The one-dimensional soft-Coulomb model of [He–H–H–H–H]²⁺

Four electrons on a continuous line repel by w(r) = 1/√(r² + 0.25), in atomic units. Fixed nuclei of charges 2, 1, 1, 1 and 1 at x = −4, −2, 0, 2 and 4 attract each with v(x) = −2/√((x + 4)² + 0.25) − 1/√((x + 2)² + 0.25) − 1/√(x² + 0.25) − 1/√((x − 2)² + 0.25) − 1/√((x − 4)² + 0.25). E is the lowest triplet. Nuclear repulsion is not included.

Bounds, including those on v, orbital energies and Onsager's cost, are rounded outwards (lower ones down, upper ones up). Gaps and the percentage recovered come from the printed numbers.

Cutting the line at ±10 with Neumann conditions can only lower E, and v ≥ −0.712 outside. With one, two, three or four electrons out there, their repulsion dropped and the rest bounded as below, the energy is at least −9.126 − 0.712 = −9.838, −6.699 − 2 × 0.712 = −8.123, −3.804 − 3 × 0.712 = −5.940 or −4 × 0.712 = −2.848. So a lower bound for |x| < 10 holds on the whole line, up to −9.838.

At the nuclei, v(−4) = −4 − 1/√4.25 − 1/√16.25 − 1/√36.25 − 1/√64.25 = −5.024, v(−2) = −2/√4.25 − 2 − 1/√4.25 − 1/√16.25 − 1/√36.25 = −3.869, v(0) = −2/√16.25 − 1/√4.25 − 2 − 1/√4.25 − 1/√16.25 = −3.714, v(2) = −2/√36.25 − 1/√16.25 − 1/√4.25 − 2 − 1/√4.25 = −3.550 and v(4) = −2/√64.25 − 1/√36.25 − 1/√16.25 − 1/√4.25 − 2 = −3.149. Inside the cuts, orbitals 1 to 5 have energies of at least −3.804, −3.190, −2.927, −2.617, −2.205. Dropping w gives E ≥ −2 × 3.804 − 3.190 − 2.927 = −13.725.

Onsager: w is positive definite, so the four electrons with countercharges 1.2, 0.7, 0.6, 0.5 and 0.4 at −4, −2, 0, 2 and 4 have energy ≥ 0, self-terms included. In place of their repulsion, v becomes −0.8/√((x + 4)² + 0.25) − 0.3/√((x + 2)² + 0.25) − 0.4/√(x² + 0.25) − 0.5/√((x − 2)² + 0.25) − 0.6/√((x − 4)² + 0.25), at a cost of ½(4 + 1.2² + 0.7² + 0.6² + 0.5² + 0.4²)w(0) + 1.76w(2) + 1.31w(4) + 0.88w(6) + 0.48w(8) ≤ 8.085. The new levels inside the cuts give E ≥ −2 × 1.389 − 1.342 − 1.115 − 8.085 = −13.320, recovering 15% of w's effect (about 2.77).

A preliminary trial state gives E ≤ −10.92. Bazley's inequality w ≥ P[P(w + c)⁻¹P]⁻¹P − c holds for any projection P and shift c > 0. If P keeps the orbital products with energy under the cutoff −10.92 + 6c, all others stay at or above −10.92, and a finite matrix gives the bound. Projected singly, the pairs in the orbitals (1,1,2,3), even or odd under exchange, would trade means for harmonic means:
pair | number | ⟨w⟩ | 1/⟨1/(w + 0.02)⟩ − 0.02
(1,1) even | 1 | 1.265 | 1.023
(1,2) odd | 1.5 | 0.468 − 0.079 ≈ 0.389 | 0.318
(1,2) even | 0.5 | 0.468 + 0.079 ≈ 0.547 | 0.349
(1,3) odd | 1.5 | 0.411 − 0.068 ≈ 0.343 | 0.242
(1,3) even | 0.5 | 0.411 + 0.068 ≈ 0.479 | 0.254
(2,3) odd | 1 | 0.618 − 0.238 ≈ 0.380 | 0.307
First order is about −13.725 + 1.265 + 1.5 × 0.389 + 0.5 × 0.547 + 1.5 × 0.343 + 0.5 × 0.479 + 0.380 ≈ −10.469. The cutoff −10.8 keeps 99 triplets and gives −11.031. The best trial state's main configurations in the first eight orbitals have these uncertified weights.
orbitals | energy | in that matrix's lowest state | in the best trial state
(1,1,2,4) | −2 × 3.804 − 3.190 − 2.617 = −13.415 | 0.4049 | 0.3940
(1,1,2,3) | −2 × 3.804 − 3.190 − 2.927 = −13.725 | 0.3941 | 0.3615
(1,1,3,4) | −2 × 3.804 − 2.927 − 2.617 = −13.152 | 0.1012 | 0.1085
(1,1,2,5) | −2 × 3.804 − 3.190 − 2.205 = −13.003 | 0.0556 | 0.0572
(1,1,3,5) | −2 × 3.804 − 2.927 − 2.205 = −12.740 | 0.0098 | 0.0117
(1,2,3,4) | −3.804 − 3.190 − 2.927 − 2.617 = −12.538 | 0.0020 | 0.0060
(1,1,4,5) | −2 × 3.804 − 2.617 − 2.205 = −12.430 | 0.0057 | 0.0060
all others | – | 0.0267 | 0.0551

Rayleigh–Ritz with walls at ±10 gives upper bounds, and gaps are relative to w's effect, 2.77.
c | cutoff | Neumann states | lower | upper | gap | time
0.02 | −10.8 | 99 | −11.04 | −10.92 | 4.3% | 60 ms
0.2 | −9.72 | 290 | −10.996 | −10.945 | 1.8% | 0.12 s
0.5 | −7.92 | 1085 | −10.974 | −10.952 | 0.79% | 0.76 s
With fewer states, Neumann cuts at ±5 give −11.299 inside but only −11.985 outside, and walls there give −10.596. Neumann cuts at ±7 give −10.986 inside and −10.328 outside, and walls there give −10.948. Altogether −10.974 ≤ E ≤ −10.952.

Moving the five nuclei gives:
spacings | nuclear repulsion | that plus E
1, 1, 1, 1 | 5w(1) + 4w(2) + 3w(3) + 2w(4) = 7.8950 | [−6.596, −6.565]
1.5, 1.5, 1.5, 1.5 | 5w(1.5) + 4w(3) + 3w(4.5) + 2w(6) = 5.4722 | [−6.906, −6.883]
2, 2, 2, 2 | 5w(2) + 4w(4) + 3w(6) + 2w(8) = 4.1654 | [−6.809, −6.786]
2.5, 2.5, 2.5, 2.5 | 5w(2.5) + 4w(5) + 3w(7.5) + 2w(10) = 3.3561 | [−6.680, −6.626]
3.5, 3.5, 3.5, 3.5 | 5w(3.5) + 4w(7) + 3w(10.5) + 2w(14) = 2.4123 | [−6.486, −6.414]
So along this path the total has a local minimum between (1, 1, 1, 1) and (2, 2, 2, 2).